A moment hierarchy for spins 1 on a tetrakis hexahedron

All 14 sites have spin s = 1. H = Σ J Sᵢ·Sⱼ over 36 bonds:
J = 1 on the path 1–2–…–14, 1–4, 1–6, 1–7, 2–4, 2–7, 2–12, 2–13, 3–10, 3–12, 4–6, 4–10, 5–9, 5–10, 6–8, 6–9, 7–13, 7–14, 8–14, 9–11, 9–14, 10–12, 11–14, 12–14
It has 4,782,969 states and 48 site symmetries. Enclose its ground-state energy E₀.

Bounds are rounded outwards (lower ones down, upper ones up). Gaps and percentages come from the printed bounds.

Luttinger–Tisza. As a matrix, J + diag(μ) ⪰ 0 for μ = 2 on {1,3,5,8,11,13} and 3 on {2,4,6,7,9,10,12,14}. Then H + ½Σ μSᵢ² is a sum of squares, and E₀ ≥ −½Σ μ s(s+1) = −½(6×2×2 + 8×3×2) ≥ −36.000. With s² instead, unentangled states have ⟨H⟩ ≥ −18.000.

Or split H into solvable pieces and their symmetry images, and add up the minima. S(A) sums the spins on the sites A:
  0.25 S(1,2,4)² ≥ 0 [24 images]
Pairs in several pieces get their full J: 2×0.5 = 1 on 1–2, 2–4 (and pairs equivalent by symmetry). Subtract the squares' s(s+1) terms, 18×2 = 36. So E₀ ≥ −36.

From above, couple spins of sizes a and b to c (a ⊗ b → c), step by step. In a coupled state Sᵢ acts as gᵢS(A) (projection theorem), with g = 1 at first. Joining A to B adds the energy K times the product S(A)·S(B), where K = Σ J gᵢgⱼ over the bonds between them:
  Align S(1,3,5,8,11,13) to 6: g = 1/6.
  Align S(2,6,10,14) to 4: g = 1/4.
  Align S(4,7,9,12) to 4: g = 1/4.
  S(2,6,10,14) with S(4,7,9,12), 4 ⊗ 4 → 4: product (20 − 20 − 20)/2 = −10, K = 12×1×(1/4)×(1/4) = 0.75, energy −7.5; g scales by 1/2 and 1/2.
  S(1,3,5,8,11,13) with S(2,4,6,7,9,10,12,14), 6 ⊗ 4 → 2: product (6 − 42 − 20)/2 = −28, K = 24×1×(1/8)×(1/6) = 0.5, energy −14.
So E₀ ≤ −7.5 − 14 = −21.5, with S = 2.

Matrix-product states of spin 1 keeping 10, 30, 100 and 300 multiplets (7 s) certify E₀ ≤ −22.278, −23.034, −23.216 and −23.228. From below, minimize ⟨H⟩ over moments that obey ⟨O†O⟩ ≥ 0 for O in a growing span of operators, and two commutator conditions that any ground state meets. Quadratics are Sᵢ·Sⱼ, Sᵢ×Sⱼ and the symmetric traceless tensors SᵢᵃSⱼᵇ (also with i = j). Gaps are relative to the best trial energy, −23.228:
  the identity and the 14 spins, which is Luttinger–Tisza with the best μ (7 moments, <0.1 s): E₀ ≥ −36.000, gap 55%
  + quadratics on the 36 bonds (76 moments, 0.2 s): E₀ ≥ −25.222, gap 8.6%
  + quadratics on 84 pairs within distance 2 (145 moments, 0.3 s): E₀ ≥ −24.126, gap 3.9%
  + quadratics on all 91 pairs (145 moments, 0.3 s): E₀ ≥ −24.046, gap 3.5%
  + ⟨[H, Sᵢ·Sⱼ×Sₖ]⟩ = 0 (145 moments, 0.1 s): E₀ ≥ −24.012, gap 3.4%
  + ⟨[O†, [H, O]]⟩ ≥ 0 (145 moments, 0.6 s): E₀ ≥ −23.919, gap 3.0%
  + Sᵢ(Sⱼ·Sₖ) and Sᵢ·Sⱼ×Sₖ on connected sites (1372 moments, 6 s): E₀ ≥ −23.495, gap 1.1%
So −1.6783 ≤ E₀/14 ≤ −1.6591. Entanglement gains at least −18 + 23.228 = 5.228, and the enclosure's width, 0.267, is 5.1% of that.

The quadratics gain 11.954 in reaching −24.046. That bound falls to −25.227 (10% of the gain lost) without Sᵢ·Sⱼ, falls to −30.186 (51% of the gain lost) without Sᵢ×Sⱼ and falls to −24.058 (under 1% of the gain lost) without the tensors.

Uncertified mean ⟨Sᵢ·Sⱼ⟩ in the last relaxation (trial state in brackets):
  distance 1: −0.731 (−0.794) on 24 pairs like 1–2, −0.496 (−0.348) on 12 pairs like 2–4
  distance 2: 0.859 (0.854) on 12 pairs like 1–3, −0.411 (−0.469) on 24 pairs like 1–9, 0.853 (0.848) on 12 pairs like 2–6
  distance 3: 0.712 (0.722) on 3 pairs like 1–11, −0.387 (−0.275) on 4 pairs like 2–9
The pieces' gap of 55% arises as the trial state's unrounded correlations give 0.25 S(1,2,4)² ≈ 0.53 against 0.

With ⟨H⟩ at most the trial energy, quadratics and commutators certify that in any ground state ⟨Sᵢ·Sⱼ⟩, averaged over the 12 pairs like 2–4, is in [−0.876, −0.057], out of [−2, 1]. Likewise 0.2 ≤ S(S+1) ≤ 11, so the total spin is between 1 and 2.